The lowest level of charges 5 and −2 in a plane at R = 0.19, by local energies

In atomic units and in the 2D continuum, one electron has h = −∇²/2 − 5/r₁ + 2/r₂, with the two centres fixed 0.19 apart. Bound its lowest energy E.

Final and intermediate bounds are rounded outwards (lower ones down, upper ones up), with their coefficients and those of P rounded in the safe direction. Gaps come from the printed bounds.

1. One centre. Dropping 2/r₂ leaves an atom, whose lowest level here has n = 1/2: E ≥ −5²/(1/2) = −50.

2. Separation. Put ξ = (r₁ + r₂)/0.19, η = (r₂ − r₁)/0.19, x = (1 − η)/2 and ψ = (ξ + c)^σ·e^(βη − pξ)P(x), with σ = 0.57/(2p) − 1/2. Then hψ/ψ + 2p²/0.19² = (GP/P − f)/(2r₁r₂), where y = 1/(ξ + c),
f = σ[2pc + σ − 2(p(c² − 1) + c(σ − 1/2))y + (σ − 1)(c² − 1)y²] and GP = x(1 − x)(4(p² − β²)P + 4βP′ − P″) + (1 − 2x)((β − 1.33)P − (1/2)P′).
By Barta's inequality, P > 0 and GP ≥ P·max f prove that h is at least −2p²/R², with R the distance between the centres. P comes from the power series, and a polynomial is nonnegative on [0, 1] if its coefficients' running sums are.
At p = 0.86, σ = 0.57/1.72 − 1/2 ≈ −0.16860, and c = 1.35 gives f ≤ −0.363 − 0.065y + 0.163y² ≤ −0.361 for 0 < y ≤ 1/2.35.
With β = 0.8, P = 1 − 0.34x has GP + 0.361P = 0.001 + 0.08786x + 0.193744x² + 0.135456x³, with running sums 0.001, 0.08886, 0.282604, 0.41806.
So E ≥ −2·0.86²/0.19² = −14792/361 ≥ −40.9751.
At p = 0.842, σ = 0.57/1.684 − 1/2 ≈ −0.16152, and c = 1.35 gives f ≤ −0.3411 − 0.0647y + 0.1544y² ≤ −0.3406 for 0 < y ≤ 1/2.35.
With β = 0.6, P = 1 − 0.779x + 0.17x² − 0.043x³ has GP + 0.3406P = 0.0001 + 0.0005986x + 0.001334176x² + 0.077011544x³ − 0.050497328x⁴ + 0.060021808x⁵, with running sums 0.0001, 0.0006986, 0.002032776, 0.07904432, 0.028546992, 0.0885688.
So E ≥ −2·0.842²/0.19² ≥ −39.2778.
At p = 0.8396, σ = 0.57/1.6792 − 1/2 ≈ −0.16055, and c = 1.35 gives f ≤ −0.33818 − 0.06459y + 0.15326y² ≤ −0.33791 for 0 < y ≤ 1/2.35.
With β = 0.5, P = 1 − 0.9842x + 0.3371x² − 0.0994x³ + 0.0124x⁴ − 0.0032x⁵ has GP + 0.33791P = 0.00001 + 0.000127618x + 0.000370640712x² − 0.000113942768x³ + 0.00058951664x⁴ + 0.014402561152x⁵ − 0.001699517184x⁶ + 0.005823080448x⁷, with running sums 0.00001, 0.000137618, 0.000508258712, 0.000394315944, 0.000983832584, 0.015386393736, 0.013686876552, 0.019509957.
So E ≥ −2·0.8396²/0.19² ≥ −39.0542.

3. The reverse inequality. If GP ≤ fP everywhere, ψ is a trial state with energy at most −2p²/0.19². With c = 1.35, p = 0.8351 gives f ≥ −0.332692 − 0.064254y + 0.151271y² ≥ −0.33952.
With β = 0.5, P = 1 − 0.98096x + 0.32928x² − 0.0985x³ + 0.01036x⁴ − 0.0042x⁵ − 0.00048x⁶ has GP + 0.33952P = −0.0000106992x − 0.0000515589184x² + 0.0000207087296x³ + 0.0000072110488x⁴ + 0.0000299928344x⁵ − 0.0138326802624x⁶ + 0.0116203931088x⁷ + 0.0008589926592x⁸, with running sums 0, −0.0000106992, −0.0000622581184, −0.0000415493888, −0.00003433834, −0.0000043455056, −0.013837025768, −0.0022166326592, −0.00135764.
So E ≤ −2·0.8351²/0.19² ≤ −38.6366.

Result: −39.0542 ≤ E ≤ −38.6366. Relative to the trial state's total binding, 38.6366, the gaps are 29.4% (one centre), 6.1% (P of degree 1), 1.7% (P of degree 3) and 1.1% (P of degree 5). Numerical separation gives −38.9083 (uncertified), 0.1459 above the lower bound and 0.2717 below the upper. At p = 0.8396, the best functions of ξ and η would have max f ≈ −0.339806 and min GP/P ≈ −0.337053 (uncertified), where the proof has −0.33791 for both.
With the centres' own energy −10/0.19, the total lies between −91.6858 and −91.2681, at least 41.2681 below the separated limit −50.

Second case. One electron has h = −∇²/2 − 5/r₁ + 2/r₂, with the two centres fixed 0.28 apart.

1. One centre. As in the last case.

2. Separation. Put ξ = (r₁ + r₂)/0.28, η = (r₂ − r₁)/0.28, x = (1 − η)/2 and ψ = (ξ + c)^σ·e^(βη − pξ)P(x), with σ = 0.84/(2p) − 1/2. Then hψ/ψ + 2p²/0.28² = (GP/P − f)/(2r₁r₂), where y = 1/(ξ + c),
f = σ[2pc + σ − 2(p(c² − 1) + c(σ − 1/2))y + (σ − 1)(c² − 1)y²] and GP = x(1 − x)(4(p² − β²)P + 4βP′ − P″) + (1 − 2x)((β − 1.96)P − (1/2)P′).
At p = 1.33, σ = 0.84/2.66 − 1/2 ≈ −0.18421, and c = 1.24 gives f ≤ −0.573 − 0.049y + 0.118y² ≤ −0.571 for 0 < y ≤ 1/2.24.
With β = 1.4, P = 1 has GP + 0.571P = 0.011 + 0.3556x + 0.7644x², with running sums 0.011, 0.3666, 1.131.
So E ≥ −2·1.33²/0.28² = −45.125.
At p = 1.3, σ = 0.84/2.6 − 1/2 ≈ −0.17692, and c = 1.24 gives f ≤ −0.5390 − 0.0497y + 0.1120y² ≤ −0.5388 for 0 < y ≤ 1/2.24.
With β = 1.2, P = 1 − 0.45x has GP + 0.5388P = 0.0038 + 0.00954x + 0.026x² + 0.45x³, with running sums 0.0038, 0.01334, 0.03934, 0.48934.
So E ≥ −2·1.3²/0.28² = −4225/98 ≥ −43.1123.
At p = 1.295, σ = 0.84/2.59 − 1/2 ≈ −0.17568, and c = 1.24 gives f ≤ −0.5333 − 0.0497y + 0.1111y² ≤ −0.5333 for 0 < y ≤ 1/2.24.
With β = 1, P = 1 − 0.854x + 0.24x² − 0.062x³ has GP + 0.5333P = 0.0003 + 0.0025018x − 0.0019054x² + 0.2279168x³ − 0.1928862x⁴ + 0.1679022x⁵, with running sums 0.0003, 0.0028018, 0.0008964, 0.2288132, 0.035927, 0.2038292.
So E ≥ −2·1.295²/0.28² = −1369/32 ≥ −42.7813.
At p = 1.2929, σ = 0.84/2.5858 − 1/2 ≈ −0.17515, and c = 1.2404 gives f ≤ −0.53110 − 0.04943y + 0.11086y² ≤ −0.53107 for 0 < y ≤ 1/2.2404.
With β = 1, P = 1 − 0.8579x + 0.2282x² − 0.0755x³ − 0.0017x⁴ − 0.0048x⁵ has GP + 0.53107P = 0.00002 + 0.000240687x + 0.000208883044x² + 0.000885592204x³ − 0.000478849068x⁴ + 0.008248353032x⁵ + 0.078456278916x⁶ + 0.012894535872x⁷, with running sums 0.00002, 0.000260687, 0.000469570044, 0.001355162248, 0.00087631318, 0.009124666212, 0.087580945128, 0.100475481.
So E ≥ −2·1.2929²/0.28² ≥ −42.6427.

3. The reverse inequality. If GP ≤ fP everywhere, ψ is a trial state with energy at most −2p²/0.28². With c = 1.2404, p = 1.2892 gives f ≥ −0.526837 − 0.049459y + 0.110178y² ≥ −0.53239.
With β = 1, P = 1 − 0.8552x + 0.2193x² − 0.0795x³ − 0.0088x⁴ − 0.0119x⁵ − 0.0066x⁶ has GP + 0.53239P = −0.00001 − 0.000061368x + 0.000049628888x² − 0.00021552628x³ + 0.000006775872x⁴ − 0.001483479208x⁵ − 0.186235028336x⁶ + 0.159763176768x⁷ + 0.017477767296x⁸, with running sums −0.00001, −0.000071368, −0.000021739112, −0.000237265392, −0.00023048952, −0.001713968728, −0.187948997064, −0.028185820296, −0.010708053.
So E ≤ −2·1.2892²/0.28² ≤ −42.3988.

Result: −42.6427 ≤ E ≤ −42.3988. Relative to the trial state's total binding, 42.3988, the gaps are 17.9% (one centre), 6.4% (P of degree 0), 1.7% (P of degree 1), 0.90% (P of degree 3) and 0.58% (P of degree 5). Numerical separation gives −42.5662 (uncertified). At p = 1.2929, the best functions of ξ and η would have max f ≈ −0.532257 and min GP/P ≈ −0.530145 (uncertified), where the proof has −0.53107 for both.
With the centres' own energy −10/0.28, the total lies between −78.3570 and −78.1130, at least 28.113 below the separated limit −50.